Casimir bounds for spins 3/2 and 5/2 on a square cupola

Sites 1…8 have spin s = 3/2; sites 9, 10, 11, 12 have spin s = 5/2. H = Σ J Sᵢ·Sⱼ over 20 bonds:
J = 2 on 1–2, 3–4, 5–6, 7–8
J = 1 on 1–8, 1–9, 2–3, 2–9, 3–10, 4–5, 4–10, 5–11, 6–7, 6–11, 7–12, 8–12, 9–10, 9–12, 10–11, 11–12
Bound E₀, the lowest of its 8.5×10⁷ energies, by splitting H into solvable pieces.

Bounds are rounded outwards (lower ones down, upper ones up). Gaps, the slack and its shares come from the printed numbers.

If H is a sum of pieces, E₀ is at least the sum of their lowest eigenvalues. S(A) sums the spins on the sites A, so S(A)² = Σ s(s+1) + 2Σ Sᵢ·Sⱼ. Two such spins of sizes a and b, coupled to c (written a ⊗ b → c), have S(A)·S(B) = [c(c+1) − a(a+1) − b(b+1)]/2. Images are under the 8 symmetries generated by (1 2)(3 8)(4 7)(5 6)(10 12) and (1 3 5 7)(2 4 6 8)(9 10 11 12).

Minimizing each bond, E₀ ≥ −4×2×(3/2)×(3/2 + 1) − 4×(3/2)×(3/2 + 1) − 8×(3/2)×(5/2 + 1) − 4×(5/2)×(5/2 + 1) = −122. That would need S₉·S(1,2,10,12) = −2×5.25 − 2×8.75 = −28, below its minimum −22.5.

A star is a site with some of its neighbours. A linear program shares the couplings among stars:
  0.5 S₁·S(2,8,9) ≥ −0.5×(3/2)×(11/2 + 1) = −4.875 [8 images]
  0.5 S₁·S(2,9) ≥ −0.5×(3/2)×(4 + 1) = −3.75 [8 images]
  0.5 S₉·S(10,12) ≥ −0.5×(5/2)×(5 + 1) = −7.5; likewise S₁₀·S(9,11), S₁₁·S(10,12) and S₁₂·S(9,11)
Pairs in several pieces get their full J: 4×0.5 = 2 on 1–2; 2×0.5 = 1 on 1–8, 1–9, 9–10 (and pairs equivalent by symmetry). So E₀ ≥ −8×4.875 − 8×3.75 − 4×7.5 = −99. No weights do better: ⟨Sᵢ·Sⱼ⟩ = −3.75 on 1–2, 1–9, 2–9, 3–4, 3–10, 4–10, 5–6, 5–11, 6–11, 7–8, 7–12, 8–12; −2.25 on 1–8, 2–3, 4–5, 6–7; −7.5 on 9–10, 9–12, 10–11, 11–12 obeys all such inequalities at this energy. But it makes S(1,2,9)² = 16.25 + 2×(−3×3.75) = −6.25, below its minimum 0.75.

Adding triangles:
  0.5 S₁·S(2,8) ≥ −0.5×(3/2)×(3 + 1) = −3 [8 images]
  0.5 S(1,2,9)² ≥ 0.5×(1/2)×(3/2) = 0.375; likewise S(3,4,10)², S(5,6,11)² and S(7,8,12)²
  0.5 S₉·S(10,12) ≥ −0.5×(5/2)×(5 + 1) = −7.5; likewise S₁₀·S(9,11), S₁₁·S(10,12) and S₁₂·S(9,11)
Pairs in several pieces get their full J: 1 + 2×0.5 = 2 on 1–2; 2×0.5 = 1 on 1–8, 9–10 (and pairs equivalent by symmetry). Subtract the squares' s(s+1) terms, 4×3.75 + 2×8.75 = 32.5. So E₀ ≥ −8×3 + 4×0.375 − 4×7.5 − 32.5 = −85. Bicliques such as S(1,12)·S(8,9) gain nothing.

S(A)², S(B)² and S(A)·S(B) commute, so mixed pieces are solvable too, bonded or not:
  (11/100) S₁·S(2,4,8,9,10) + (3/200) S(2,4,8,9,10)² is least at 3/2 ⊗ 11/2 → 4: (11/100)×(−39/4) + (3/200)×(143/4) = −429/800 [8 images]
  −(7/100) S₁·S(3,7,9,10,12) + (3/200) S(3,7,9,10,12)² is least at 3/2 ⊗ 7/2 → 5: −(7/100)×(21/4) + (3/200)×(63/4) = −21/160 [8 images]
  −(1/25) S(1,8)·S(2,3,6,7) + (3/100) S(1,8)² + (1/100) S(2,3,6,7)² is least at 0 ⊗ 0 → 0: −(1/25)×0 + (3/100)×0 + (1/100)×0 = 0 [4 images]
  −(9/100) S(1,8)·S(9,10,11,12) + (1/20) S(1,8)² + (1/40) S(9,10,11,12)² is least at 3 ⊗ 5 → 8: −(9/100)×15 + (1/20)×12 + (1/40)×30 = 0 [4 images]
  −(13/100) S(1,2)·S(3,4,10) + (1/20) S(1,2)² + (1/20) S(3,4,10)² is least at 3 ⊗ 7/2 → 13/2: −(13/100)×(21/2) + (1/20)×12 + (1/20)×(63/4) = 9/400 [8 images]
  (21/50) S(1,2)·S(3,8,9) + (67/100) S(1,2)² + (1/25) S(3,8,9)² is least at 2 ⊗ 11/2 → 7/2: (21/50)×(−13) + (67/100)×6 + (1/25)×(143/4) = −1/100 [4 images]
  (31/100) S₉·S(1,2,10,12) + (3/50) S(1,2,10,12)² is least at 5/2 ⊗ 6 → 7/2: (31/100)×(−35/2) + (3/50)×42 = −581/200 [4 images]
  −(4/25) S₁·S₅ ≥ −(4/25)×(3/2)×(3/2) = −9/25; likewise S₂·S₆, S₃·S₇ and S₄·S₈
  −(14/25) S₉·S₁₁ ≥ −(14/25)×(5/2)×(5/2) = −7/2; likewise S₁₀·S₁₂
Pairs in several pieces get their full J: 67/50 + 3/25 + 2×11/100 + 4×1/10 − 2×1/25 = 2 on 1–2; 21/50 + 2×3/100 − 2×1/25 − 2×7/100 − 2×13/100 = 0 on 1–3; 2×11/100 + 2×1/50 − 2×13/100 = 0 on 1–4; 4×3/100 + 2×1/50 − 4/25 = 0 on 1–5; 2/25 − 2×1/25 = 0 on 1–6; 2×21/50 + 2×11/100 + 1/10 + 3/50 + 2×1/50 − 2×13/100 = 1 on 1–8; 21/50 + 31/100 + 11/100 + 2×1/10 + 4×3/100 − 7/100 − 9/100 = 1 on 1–9; 3/25 + 11/100 + 2×3/100 − 7/100 − 9/100 − 13/100 = 0 on 1–10; 3×3/100 − 9/100 = 0 on 1–11; 3/25 + 2/25 + 3×3/100 − 7/100 − 9/100 − 13/100 = 0 on 1–12; 2×31/100 + 4×1/20 + 6×3/100 = 1 on 9–10; 2×3/25 + 4×1/20 + 4×3/100 − 14/25 = 0 on 9–11 (and pairs equivalent by symmetry). Subtract the squares' s(s+1) terms, (229/25)×(15/4) + (51/25)×(35/4) = 261/5. So E₀ ≥ −8×429/800 − 8×21/160 + 8×9/400 − 4×1/100 − 4×581/200 − 4×9/25 − 2×7/2 − 261/5 = −3873/50.

Any state's mean energy bounds E₀ from above. A collinear state with 2, 4, 6, 8, 9, 11 down frustrates 2–9, 3–10, 6–11, 7–12 and gives −4×6.25 − 4×4.5 − 4×3.75 − 4×2.25 + 4×3.75 = −52. In a coupled state Sᵢ acts as gᵢS(A) (projection theorem), with g = 1 at first. Joining A to B adds the energy K times the product S(A)·S(B), where K = Σ J gᵢgⱼ over the bonds between them:
  Align S(2,8) to 3: g = 1/2.
  Align S(3,5) to 3: g = 1/2.
  Align S(10,12) to 5: g = 1/2.
  S(3,5) with S₄, 3 ⊗ 3/2 → 3/2: product (3.75 − 12 − 3.75)/2 = −6, K = 2×(1/2) + 1×(1/2) = 1.5, energy −9; g scales by (12 − 6)/3.75 = 8/5 and −3/5.
  S(3,4,5) with S₇, 3/2 ⊗ 3/2 → 3: product (12 − 3.75 − 3.75)/2 = 2.25, K = 0, energy 0; g scales by 1/2 and 1/2.
  S₁ with S(2,8), 3/2 ⊗ 3 → 3/2: product (3.75 − 3.75 − 12)/2 = −6, K = 2×(1/2) + 1×(1/2) = 1.5, energy −9; g scales by (3.75 − 6)/3.75 = −3/5 and 8/5.
  S(1,2,8) with S(3,4,5,7), 3/2 ⊗ 3 → 3/2: product (3.75 − 3.75 − 12)/2 = −6, K = 1×(2/5)×(4/5) + 2×(1/2)×(4/5) = 1.12, energy −6.72; g scales by (3.75 − 6)/3.75 = −3/5 and 8/5.
  S(1…5,7,8) with S₁₁, 3/2 ⊗ 5/2 → 4: product (20 − 3.75 − 8.75)/2 = 3.75, K = 1×(16/25) = 0.64, energy 2.4; g scales by (3.75 + 3.75)/20 = 3/8 and 5/8.
  S(1…5,7,8,11) with S₆, 4 ⊗ 3/2 → 5/2: product (8.75 − 20 − 3.75)/2 = −7.5, K = 2×(6/25) + 1×(3/10) + 1×(5/8) = 1.405, energy −10.5375; g scales by (20 − 7.5)/8.75 = 10/7 and −3/7.
  S(1…8,11) with S₉, 5/2 ⊗ 5/2 → 5: product (30 − 8.75 − 8.75)/2 = 6.25, K = 1×(27/140) + 1×(−9/35) = −9/140, energy −45/112; g scales by 1/2 and 1/2.
  S(1…9,11) with S(10,12), 5 ⊗ 5 → 0: product (0 − 30 − 30)/2 = −30, K = 1×(6/35)×(1/2) + 2×1×(−9/70)×(1/2) + 1×(3/14)×(1/2) + 2×1×(1/2)×(1/2) + 2×1×(25/56)×(1/2) = 283/280, energy −849/28.
So E₀ ≤ −2×9 − 6.72 + 2.4 − 10.5375 − 45/112 − 849/28 < −63.580, with S = 0.

method | certified E₀ | relative gap to −69.883
20 bonds | ≥ −122.000 | 75%
+ 76 stars | ≥ −99.000 | 42%
+ 4 triangles | ≥ −85.000 | 22%
+ 5 bicliques | ≥ −85.000 | 22%
46 pieces as above | ≥ −77.460 | 11%
best mixed pieces found on pairs, ≤ 6 connected sites, stars or bicliques (0.2 s) | ≥ −77.113 | 10%
SDP, ⟨O†O⟩ ≥ 0 for O linear in the spins (12 moments, <0.1 s) | ≥ −88.751 | 27%
SDP, O quadratic (321 moments, 0.4 s) | ≥ −71.542 | 2.4%
collinear | ≤ −52.000 | 26%
coupled | ≤ −63.580 | 9.0%
matrix-product state (80 multiplets kept, S = 0, 2 s) | ≤ −69.883 | 0

Uncertified ⟨Sᵢ·Sⱼ⟩, averaged over images, in the matrix-product state (coupled state in brackets): −2.39 (−2.55) on 1–2, −2.55 (−2.54) on 1–8, −1.48 (−0.58) on 1–9, −7.18 (−7.10) on 9–10. The last split's slack, −69.883 + 77.46 = 7.577, divides among its pieces by how far their means in that state (from unrounded correlations) exceed their minima:
piece | mean | minimum | share with images
−0.13 S(1,2)·S(3,4,10) + 0.05 S(1,2)² + 0.05 S(3,4,10)² | 0.293 | 0.0225 | 29%
0.42 S(1,2)·S(3,8,9) + 0.67 S(1,2)² + 0.04 S(3,8,9)² | 0.40 | −0.01 | 22%
−0.09 S(1,8)·S(9,10,11,12) + 0.05 S(1,8)² + 0.025 S(9,10,11,12)² | 0.215 | 0 | 11%
0.11 S₁·S(2,4,8,9,10) + 0.015 S(2,4,8,9,10)² | −0.442 | −429/800 | 10%
−0.04 S(1,8)·S(2,3,6,7) + 0.03 S(1,8)² + 0.01 S(2,3,6,7)² | 0.18 | 0 | 10%
−0.07 S₁·S(3,7,9,10,12) + 0.015 S(3,7,9,10,12)² | −0.047 | −21/160 | 9%
−0.16 S₁·S₅ | −0.268 | −0.36 | 5%
0.31 S₉·S(1,2,10,12) + 0.06 S(1,2,10,12)² | −2.841 | −2.905 | 3%
−0.56 S₉·S₁₁ | −3.426 | −3.5 | 2%
Rounding makes the shares total 101%.